Bounds on the charge gap of a C₁₁H₁₁ radical with one heptagon in the Pariser–Parr–Pople model

The molecule is C₁₁H₁₁, with the SMILES [CH2]C=C1C=CC=CC(C=C)=C1. Its 11 carbons, numbered in that order, have one π orbital each, and the 11 bonds are 1–2–…–10, 3–11 and 8–11. The Hamiltonian is H = −t Σ hᵢⱼ + U Σ nᵢ↑nᵢ↓ + Σ Vᵢⱼ(nᵢ − 1)(nⱼ − 1), where hᵢⱼ = Σσ (c†ᵢσ cⱼσ + h.c.) hops along a bond. Here t = 2.4 eV and U = 8 eV. The geometry is idealized as flat, with bonds of 1.4 Å, regular rings, radial bonds from the rings and 120° angles in the chains; 1–2–3–11 and 11–8–9–10 are trans. The last sum has each pair of atoms once. At r Å apart, Vᵢⱼ is the screened form U/(2√(1 + 0.6117r²)) rounded to 0.01 eV, which at the shortest distances gives 2.70 eV at 1.40 Å, 1.90 eV at 2.37 Å and 1.87 eV at 2.42 Å.

E(N) is the lowest energy of this finite lattice model with N π electrons and any spin. We bound Δ = E(12) + E(10) − 2E(11), the model's ionization energy less its electron affinity.

Bounds are rounded outwards (lower ones down, upper ones up). Differences and percentages come from the printed numbers.

The Hückel levels are −5.2922, −4.0380, −3.4715, −1.9940, −1.8689, 0.6831, 1.0306, 2.1292, 3.1433, 4.6056 and 5.0728 eV, so 11 free electrons leave an open shell, with one in the orbital at 0.6831 eV. Atom by atom, the frontier orbital is (0.42, −0.12, −0.39, 0.23, 0.32, −0.32, −0.23, 0.39, 0.12, −0.42, 0) at 0.6831 eV. The interaction alone is least for occupations such as 11111111110, 11111111111 and 21111111111, with 10, 11 and 12 electrons.

energy | N = 10 | N = 11 | N = 12 | second difference
free electrons | −33.3292 | −32.6461 | −31.9630 | 0.0000
least interaction energy | 0 | 0 | 8 | 8
best determinant found (upper bounds) | −21.224 | −18.181 | −12.388 | 2.750
Lanczos vector (upper bounds) | −23.602 | −20.417 | −14.295 | 2.937

The Lanczos vectors have spins 0, 1/2 and 0. To prove Δ > 0, lower bounds on E(10) and E(12) must add up to more than 2×(−20.417) = −40.834 eV. For each N we minimize ⟨H⟩ over moments for which ⟨A†B⟩ is a positive semidefinite matrix and ⟨A†(Σnᵢ − N)⟩ = 0, averaging over the symmetry (1↔10, 2↔9, 3↔8, 4↔7, 5↔6), and verify the dual solution in interval arithmetic. For N = 11 every multiplet has a member with total Sᶻ = ½, so that is fixed too. Rung 0 draws A and B from 1, cᵢσ, nᵢ, nᵢ↑nᵢ↓, cᵢ↑cᵢ↓ and the spins Sᵢ, and each later rung adds a family, all together with adjoints, spin-rotated images and i ↔ j.

rung | added | most moments | seconds | E(10) ≥ | E(11) ≥ | E(12) ≥ | Δ ≥ | Δ ≤
0 | – | 393 | 0.5 | −33.973 | −32.512 | −24.499 | −17.638 | 27.127
1 | nᵢ↓cᵢ↑ on the 11 atoms | 563 | 0.8 | −26.028 | −23.117 | −17.695 | −2.889 | 8.337
2 | c†ᵢσ cⱼσ′ and cᵢσ cⱼσ′ on the 11 bonds | 1513 | 7.3 | −24.981 | −22.109 | −16.689 | −0.836 | 6.321
3 | Sᶻᵢcⱼ↑ + S⁻ᵢcⱼ↓ on the 11 bonds | 2087 | 14 | −24.388 | −21.397 | −15.769 | 0.677 | 4.897
4 | nᵢcⱼ↑ on the 11 bonds | 3022 | 35 | −24.226 | −21.276 | −15.618 | 0.990 | 4.655
5 | c†ⱼ↓cᵢ↑cᵢ↓ on the 11 bonds | 4280 | 81 | −24.081 | −21.168 | −15.457 | 1.296 | 4.439

Rung 3 is the first to prove Δ > 0. By the last, 11 electrons are favoured over both 10 and 12 for every chemical potential between −20.417 + 24.081 = 3.664 and −15.457 + 20.417 = 4.960 eV. The last brackets on the three energies are 0.479, 0.751 and 1.162 eV wide, which makes that on Δ 3.143 eV wide, or 107% of the trial states' |Δ|.

Rung 3 gives these bounds when it is told less about the sector.

rung 3 with | E(10) ≥ | E(11) ≥ | E(12) ≥ | Δ ≥ | Δ ≤
no condition on Sᶻ | −24.388 | −21.616 | −15.769 | 0.677 | 5.335
only ⟨Σnᵢ⟩ = N | −24.388 | −21.616 | −15.769 | 0.677 | 5.335

These are some of the last rung's uncertified moments, with the symmetry-averaged trial states' in brackets.

moment | N = 10 | N = 11 | N = 12
⟨n₁⟩ | 0.911 (0.918) | 1.002 (1.013) | 1.104 (1.156)
⟨n₂⟩ | 0.975 (0.988) | 1.004 (1.012) | 1.050 (1.061)
⟨n₃⟩ | 0.888 (0.879) | 1.002 (1.022) | 1.107 (1.182)
⟨n₄⟩ | 0.893 (0.888) | 0.996 (0.975) | 1.089 (1.014)
⟨n₅⟩ | 0.889 (0.881) | 0.999 (1.000) | 1.099 (1.067)
⟨n₁₁⟩ | 0.888 (0.889) | 0.995 (0.957) | 1.102 (1.038)
Σ⟨nᵢ↑nᵢ↓⟩ | 1.325 (1.427) | 1.614 (1.706) | 2.231 (2.376)

For the plain Hubbard model on the same graph, in units of t, rung 3 gives:

model | E(10) | E(11) | E(12) | Δ ≥ | trial Δ | Δ ≤
Hubbard, U = 1t | [−11.866, −11.812] | [−11.192, −11.088] | [−10.405, −10.231] | −0.095 | 0.133 | 0.341
Hubbard, U = 2t | [−10.298, −10.128] | [−9.283, −9.013] | [−7.966, −7.578] | −0.238 | 0.320 | 0.860
Hubbard, U = 4t | [−8.179, −7.755] | [−6.594, −6.141] | [−4.016, −3.323] | 0.087 | 1.204 | 2.110